Temple's inequality by Wick ordering in two dimensions

(a) A particle in two dimensions has H = −∇² + V with V = x⁴/10 + x²y²/5 + x² + y² (ħ²/2m = 1). E₀ is its lowest energy. Enclose E₀ from the mean and variance of H in a Gaussian.
(b) As in (a), with V = x⁴/10 + x²y²/2 + x² + y².
(c) As in (a), with V = x⁴/10 + 2x²y² + x² + y².

Bounds are rounded outwards (lower ones down, upper ones up), and energy variances are rounded up. Gaps and percentages come from the rounded numbers as printed.

(a) The ground state is unchanged by every reversal of coordinates that keeps V; let E₁ be the next such level. With V₀ = x² + y²,
  V − V₀ = x⁴/10 + x²y²/5
V₀'s first such excited state is the one that grows as x² times its Gaussian, at 1 + 1 + 2 + 2 = 6, so E₁ ≥ 6 = ρ. If E₁ ≥ ρ, then (H − E₀)(H − ρ) ≥ 0, so a state of mean energy η < ρ and variance σ² gives Temple's bounds η − σ²/(ρ − η) ≤ E₀ ≤ η.

If a Gaussian φ² gives x the variance α, the Wick powers :x²: = x² − α, :x³: = x³ − 3αx and :x⁴: = x⁴ − 6αx² + 3α² are orthogonal, with ⟨(:xⁿ:)²⟩ = n!αⁿ. Mixed powers are their products. In them, the constant term of Hφ/φ is η and the rest gives σ².

Take φ = e^(−3x²/5 − 21y²/40), with variances (5/12, 10/21). Then
  Hφ/φ = x⁴/10 + x²y²/5 − 11x²/25 − 41y²/400 + 9/4
    = (1/10):x⁴: + (1/5):x²y²: − (199/2100):x²: − (23/1200):y²: + 4253/2016
  σ² = (1/10)²(625/864) + (1/5)²(625/3969) + (199/2100)²(25/72) + (23/1200)²(200/441) ≤ 0.0169
with 43% of that from :x⁴:. So η = 4253/2016 and E₀ ≥ 4253/2016 − 0.0169/(6 − 4253/2016) > 2.1052.

So 2.1052 ≤ E₀ ≤ 2.1097, a gap of 0.21% of the zero-point energy. Numerically (uncertified) E₀ ≈ 2.10751. On the same scale the lower bound misses it by 0.11%, and the upper by 0.10%.

(b) With V₀ = x² + y²,
  V − V₀ = x⁴/10 + x²y²/2
V₀'s first such excited state is the one that grows as x² times its Gaussian, at 1 + 1 + 2 + 2 = 6, so E₁ ≥ 6 = ρ.

Take φ = e^(−3x²/4 − y²/2), with variances (1/3, 1/2). Then
  Hφ/φ = x⁴/10 + x²y²/2 − 5x²/4 + 5/2
    = (1/10):x⁴: + (1/2):x²y²: − (4/5):x²: + (1/6):y²: + 11/5
  σ² = (1/10)²(8/27) + (1/2)²(1/9) + (4/5)²(2/9) + (1/6)²(1/2) ≤ 0.187
with 76% of that from :x²:. So η = 11/5 and E₀ ≥ 11/5 − 0.187/(6 − 11/5) = 8173/3800 > 2.1507.

Take φ = e^(−5x²/8 − 9y²/16), with variances (2/5, 4/9). Then
  Hφ/φ = x⁴/10 + x²y²/2 − 9x²/16 − 17y²/64 + 19/8
    = (1/10):x⁴: + (1/2):x²y²: − (361/3600):x²: − (21/320):y²: + 13013/6000
  σ² = (1/10)²(384/625) + (1/2)²(256/2025) + (361/3600)²(8/25) + (21/320)²(32/81) ≤ 0.0427
with 74% of that from :x²y²:. So η = 13013/6000 and E₀ ≥ 13013/6000 − 0.0427/(6 − 13013/6000) > 2.1576.

So 2.1576 ≤ E₀ ≤ 2.1689, a gap of 0.52% of the zero-point energy. Numerically (uncertified) E₀ ≈ 2.16401. On the same scale the lower bounds 2.1507 and 2.1576 miss it by 0.62% and 0.30%, and the upper bounds 2.2000 and 2.1689 by 1.7% and 0.23%.

(c) With V₀ = x² + y²,
  V − V₀ = x⁴/10 + 2x²y²
V₀'s first such excited state is the one that grows as x² times its Gaussian, at 1 + 1 + 2 + 2 = 6, so E₁ ≥ 6 = ρ.

Take φ = e^(−x² − y²/2), with variances (1/4, 1/2). Then
  Hφ/φ = x⁴/10 + 2x²y² − 3x² + 3
    = (1/10):x⁴: + 2:x²y²: − (37/20):x²: + (1/2):y²: + 403/160
  σ² = (1/10)²(3/32) + 2²(1/16) + (37/20)²(1/8) + (1/2)²(1/2) ≤ 0.804
with 53% of that from :x²:. So η = 403/160 and E₀ ≥ 403/160 − 0.804/(6 − 403/160) > 2.287.

Take φ = e^(−3x²/4 − 3y²/4), with variances (1/3, 1/3). Then
  Hφ/φ = x⁴/10 + 2x²y² − 5x²/4 − 5y²/4 + 3
    = (1/10):x⁴: + 2:x²y²: − (23/60):x²: − (7/12):y²: + 109/45
  σ² = (1/10)²(8/27) + 2²(4/81) + (23/60)²(2/9) + (7/12)²(2/9) ≤ 0.309
with 64% of that from :x²y²:. So η = 109/45 and E₀ ≥ 109/45 − 0.309/(6 − 109/45) > 2.335.

So 2.335 ≤ E₀ ≤ 2.423, a gap of 3.7% of the zero-point energy. Numerically (uncertified) E₀ ≈ 2.3827. On the same scale the lower bounds 2.287 and 2.335 miss it by 4.0% and 2.0%, and the upper bounds 2.519 and 2.423 by 5.7% and 1.7%.